The number of promoted electrons in disulfane from density matrices under an energy cap

Disulfane, HSSH, is a chain H–S–S–H with dihedral angle τ (0° is cis), with its middle bond along z. It has S–H = 1.36 Å, S–S = 2.10 Å, ∠HSS = 98° and τ = 90°. Ĥ is the Coulomb Hamiltonian of 10 electrons (24 more are frozen) in 8 orbitals: 7a² 7b² 8a² 8b² 9a² of Hartree–Fock (RHF) in cc-pVDZ, and the 3 virtual combinations closest to the STO-3G space. Its rounded integrals define a finite-basis problem, not the continuum one. Energies are in mEh, with totals counted from E(RHF) = −796.223 Eh. The Fock levels are 7a −590 (65% on S), 7b −546 (76% on S), 8a −473 (100% on S), 8b −385 (95% on S), 9a −382 (96% on S), 9b 221 (100% on S), 10a 388 and 10b 391 (51% on H). Percentages are uncertified weights of orbitals on sets of like atoms and, below, of vectors in excitations i → a of the RHF determinant (only the largest are listed).

ψ is the lowest of 600 ¹A states (in C₂), and A is the number of promoted electrons, the total occupation of the orbitals that RHF leaves empty. Operators are projected on these states. Enclose ⟨A⟩ in ψ by semidefinite programs over the 580 elements of the one- and two-electron density matrices, given the electron number N, the spin S and an upper bound U on the energy. Bounds are rounded outwards. Widths are taken from the printed bounds; other table entries, intermediate steps and diagnostics use unrounded values.

The one-electron matrix of A has the rounded eigenvalues 0 (×5), 1 (×3). Filling the unrounded ones from either end with 5 pairs gives A₋ = 0 ≤ A ≤ A₊ = 6. Every state has ⟨O†O⟩ ≥ 0 for O ~ aa (D), a†a† (Q) and a†a (G), and ⟨O†O + OO†⟩ ≥ 0 for aaa (T1) and a†aa (T2). For O ~ a†a that keep its spin and spatial symmetry, the eigenstate ψ also obeys 12 Brillouin equations ⟨[Ĥ, O]⟩ = 0 (B) and, being the lowest, stability, ⟨[O†, [Ĥ, O]]⟩ ≥ 0 (St). So ⟨A⟩ lies between the extremes of A over all density matrices that pass these tests and have ⟨Ĥ⟩ ≤ U; no gap is needed. With U = −38.61, from full CI, verified dual solutions give these intervals, whose widths are in units of 0.0715, the distance from RHF's 0 to the uncertified true 0.0715:
conditions | largest block | seconds | energy ≥ | ⟨A⟩ | width
D and occupations ≤ 2 | 20 | 0.23 | −3702 | [A₋, A₊] | 84
DQ | 20 | 0.37 | −218 | [0.00, 3.14] | 44
DQG | 32 | 0.68 | −41.5 | [0.042, 0.127] | 1.2
DQG + B | 32 | 0.76 | −41.5 | [0.042, 0.127] | 1.2
DQG + T1 + T2 | 256 | 25 | −38.658 | [0.066, 0.077] | 0.15
DQG + T1 + T2 + B | 256 | 25 | −38.658 | [0.066, 0.077] | 0.15

B removes under 3% of the DQG width. It cannot raise the energy bound, since the relaxed set is closed under orbital rotations. T1 and T2 take the distance from that bound to U from 2.89 to 0.048, for which a square-root law predicts a width of 0.085×√(0.048/2.89) ≈ 0.011; it is 0.011. Keeping occupations between 0 and 2, DQG + B gives [0.03, 0.15] without D, [0.03, 0.26] without Q and [0.00, 3.11] without G.

On states of this N and S, with the squares O†O sorted by O's spin, the DQG certificates read, with rounded multipliers, A − 0.042 ⪰ 0.00544(U − Ĥ) + squares, whose mean in ψ includes 45% from singlet G, 18% from triplet G and 17% from singlet Q; and 0.127 − A ⪰ 0.00966(U − Ĥ) + squares, whose mean in ψ includes 43% from singlet G, 23% from singlet Q and 15% from triplet G. DQG's extreme one-electron density matrices (uncertified) differ most in:
element | of A | at the minimum | in ψ | at the maximum
9b | 1 | 0.018 | 0.032 | 0.062
8a | 0 | 1.987 | 1.977 | 1.958
7b–9b | 0 | 0.012 | 0.024 | 0.036
8b–10b | 0 | 0.012 | 0.017 | 0.034
The minimum has |⟨[Ĥ, O]⟩| = 4.5 for the rotation of 8b into 10b, and a violated doublet T2 condition, led by a†(10a) a(10b) a(7a). The maximum has |⟨[Ĥ, O]⟩| = 7.4 for the rotation of 7b into 9b, and a violated doublet T2 condition, led by a†(9b) a(9b) a(8a).

Looser caps give these intervals, beside the extremes over genuine states under the same cap:
cap U | all ¹A states (uncertified) | DQG | DQG + B | DQG + B + St
none | – | [A₋, A₊] | [A₋, 6.00] | [A₋, 4.61]
0 (RHF) | [0.00, 0.30] | [A₋, 0.34] | [A₋, 0.34] | [A₋, 0.34]
−37.6 (CISD) | [0.050, 0.097] | [0.037, 0.137] | [0.037, 0.136] | [0.037, 0.136]
−38.61 (full CI) | [0.0696, 0.0735] | [0.042, 0.127] | [0.042, 0.127] | [0.042, 0.127]

With no cap, B and St leave 77% of DQG's interval, and B alone 100%. Every other configuration has A ≥ 1, so the RHF determinant has a weight of at least 0.923 in ψ.